Ground-state bootstrap of a pair of quartic oscillators

On the whole of ℝ², with ħ = 1, H = ½(p_x² + p_y²) + V and
  V = 0.1(x⁴ + y⁴) + (x² − y²)².
Bound the ground energy E₀ on both sides.

Bounds, including derived ones, are rounded outwards (lower ones down, upper ones up). Widths, growth factors and percentages come from the printed numbers, and keep two significant digits.

Expanded, V = 1.1x⁴ − 2x²y² + 1.1y⁴. The ground state is invariant under y → −y, x → −x and (x, y) → (y, x). The partial derivatives of V are
  V_x = 4.4x³ − 4xy²
  V_y = −4x²y + 4.4y³
Stationarity, ⟨[H, O]⟩ = 0, gives
  O = xp_x: ⟨p_x²⟩ = 4.4⟨x⁴⟩ − 4⟨x²y²⟩
So E₀ = ⟨ε⟩, with ε = 3.3x⁴ − 6x²y² + 3.3y⁴.

Every state has ⟨O†O⟩ ≥ 0, and the ground state also has ⟨O†[H, O]⟩ ≥ 0, as O cannot lower its energy. For O = ∂_x + W, with a polynomial W, these are ⟨P⟩ ≥ 0 and ⟨N⟩ ≥ 0, where
  P = xV_x + W² − W_x, N = ½V_xx − 2WV_x + 0.5|∇W|², and likewise in the other variables.

From below:
  O = ∂_x + 0.6x: P₁ = 4.4x⁴ − 4x²y² + 0.36x² − 0.6
  O = ∂_y + 0.6y: P₂ = −4x²y² + 4.4y⁴ + 0.36y² − 0.6
  ε − 0.5P₁ − 0.5P₂ = 1.1x⁴ − 2x²y² + 1.1y⁴ − 0.18x² − 0.18y² + 0.6
This equals 0.4 + vᵀGv, where the positive pivots of G's Gaussian elimination show that it is a sum of squares:
  v = (y², x², 1), G = [1.1, −1, −0.09; −1, 1.1, −0.09; −0.09, −0.09, 0.2], pivots ≈ 1.1, 0.19, 0.038
Hence E₀ ≥ 0.4.

From above:
  O = ∂_x + 4.7x: N₃ = −41.36x⁴ + 37.6x²y² + 6.6x² − 2y² + 11.045
  O = ∂_y + 4.7y: N₄ = 37.6x²y² − 41.36y⁴ − 2x² + 6.6y² + 11.045
  −ε − 0.1N₃ − 0.1N₄ = 0.836x⁴ − 1.52x²y² + 0.836y⁴ − 0.46x² − 0.46y² − 2.209
This equals −3.7 + vᵀGv:
  v = (y², x², 1), G = [0.836, −0.76, −0.23; −0.76, 0.836, −0.23; −0.23, −0.23, 1.491], pivots ≈ 0.84, 0.15, 0.099
Hence E₀ ≤ 3.7.

From below:
  O = ∂_x + 0.977x + 0.711x³ − 0.714xy²: P₅ = 0.505521x⁶ − 1.015308x⁴y² + 0.509796x²y⁴ + 5.789294x⁴ − 5.395156x²y² − 1.178471x² + 0.714y² − 0.977
  O = ∂_x + 0.88x + 0.755x³ − 0.601xy²: N₆ = −6.644x⁶ + 11.3288x⁴y² − 4.808x²y⁴ − 5.1788875x⁴ + 6.401137x²y² + 0.1806005y⁴ + 8.5932x² − 2.52888y² + 0.3872
  O = ∂_y + 0.977y − 0.714x²y + 0.711y³: P₇ = 0.509796x⁴y² − 1.015308x²y⁴ + 0.505521y⁶ − 5.395156x²y² + 5.789294y⁴ + 0.714x² − 1.178471y² − 0.977
  O = ∂_y + 0.88y − 0.601x²y + 0.755y³: N₈ = −4.808x⁴y² + 11.3288x²y⁴ − 6.644y⁶ + 0.1806005x⁴ + 6.401137x²y² − 5.1788875y⁴ − 2.52888x² + 8.5932y² + 0.3872
  ε − 0.61P₅ − 0.0465N₆ − 0.61P₇ − 0.0465N₈ = 0.00057819x⁶ + 0.00514512x⁴y² + 0.00514512x²y⁴ + 0.00057819y⁶ + 0.0009510055x⁴ − 0.013215421x²y² + 0.0009510055y⁴ + 0.00133643x² + 0.00133643y² + 1.1559304
This equals 1.155 + Σ vᵀGv:
  v = (x², 1), G = [0.0009110055, −0.000381785; −0.000381785, 0.0009304], pivots ≈ 9.1×10⁻⁴, 7.7×10⁻⁴
  v = (xy², x³, x), G = [0.00794512, −0.00062744, −0.0038077105; −0.00062744, 0.00057819, 0.00002; −0.0038077105, 0.00002, 0.0021], pivots ≈ 0.0079, 5.3×10⁻⁴, 1.3×10⁻⁴
  v = (y³, x²y, y), G = [0.00057819, −0.0014, 0.00047550275; −0.0014, 0.0064, −0.0028; 0.00047550275, −0.0028, 0.00133643], pivots ≈ 5.8×10⁻⁴, 0.0030, 4.2×10⁻⁵
Hence E₀ ≥ 1.155.

Give weight 1 to x and y and weight 2 to each momentum. Both conditions, for all O up to a total weight, and stationarity, for products of two such O, form a semidefinite program in the moments. Its least and greatest ⟨H⟩ bound E₀, and its duals are checked exactly. The width between the bounds is relative to the zero-point energy, E₀ − min V ≈ 1.18.

constraints | free moments | lower | upper | width | seconds
⟨V⟩ with position moments only | 3 | 0 | none | — | 0.02
weight 2, without ⟨O†[H, O]⟩ ≥ 0 | 3 | 0.438 | none | — | 0.02
weight 2 (8 operators) | 3 | 0.438 | 3.548 | 2.6 | 0.06
weight 3 (16 operators) | 6 | 1.164 | 1.317 | 0.13 | 0.07
weight 4 (30 operators) | 10 | 1.17619 | 1.1816 | 0.0046 | 0.08
weight 5 (50 operators) | 15 | 1.1765512 | 1.176581 | 2.5×10⁻⁵ | 0.1
weight 6 (80 operators) | 21 | 1.17655389 | 1.17655444 | 4.7×10⁻⁷ | 0.4
weight 7 (120 operators) | 29 | 1.17655396 | 1.17655398 | 1.7×10⁻⁸ | 0.7

Trial states give E₀ ≤ 1.199 (Hartree product) and E₀ ≤ 1.17655397 (44 oscillator states a variable). The bootstrap's upper bound passes the first at weight 4.

With constraints left out at weight 4, each bound's distance from the opposite end of the best interval, [1.17655396, 1.17655397], grows by the factor in brackets:

restriction | lower | upper
momenta appear in no product | 1.156 (×56) | 3.548 (×470)
no product of two momenta | 1.1744 (×5.9) | 1.1823 (×1.1)
⟨O†O⟩ only without momenta | 0.708 (×1300) | 1.577 (×79)
⟨O†[H, O]⟩ ≥ 0 only to weight 3, stationarity kept | 1.164 (×34) | 1.317 (×28)
⟨O†O⟩ only to weight 3 | 1.166 (×29) | 1.246 (×14)

The same constraints bound other means. The further columns are uncertified.

mean of | certified at weight 4 | a loose optimum at weight 2, without ⟨O†[H, O]⟩ ≥ 0 | Hartree product state
x² | [0.3410, 0.3460] | 0.8550 | 0.33
x²y² | [0.1457, 0.1493] | 0.73 | 0.11
x⁴ | [0.3112, 0.3143] | 0.7310 | 0.28
p_x² | [0.7841, 0.7877] | 0.29 | 0.80

The loose optimum has ⟨x⁴⟩/⟨x²⟩² = 1.00, as if |x| took a single value, while the true ratio is in [2.59, 2.71]. The variance of x is at least 0.341, so the dipole sum rule makes its polarizability at least 4 × 0.341² ≥ 0.465. A Gaussian with variances 0.3 and 0.3 gives E₀ ≤ 1.2474, above the best upper bound by 6.0% of the zero-point energy.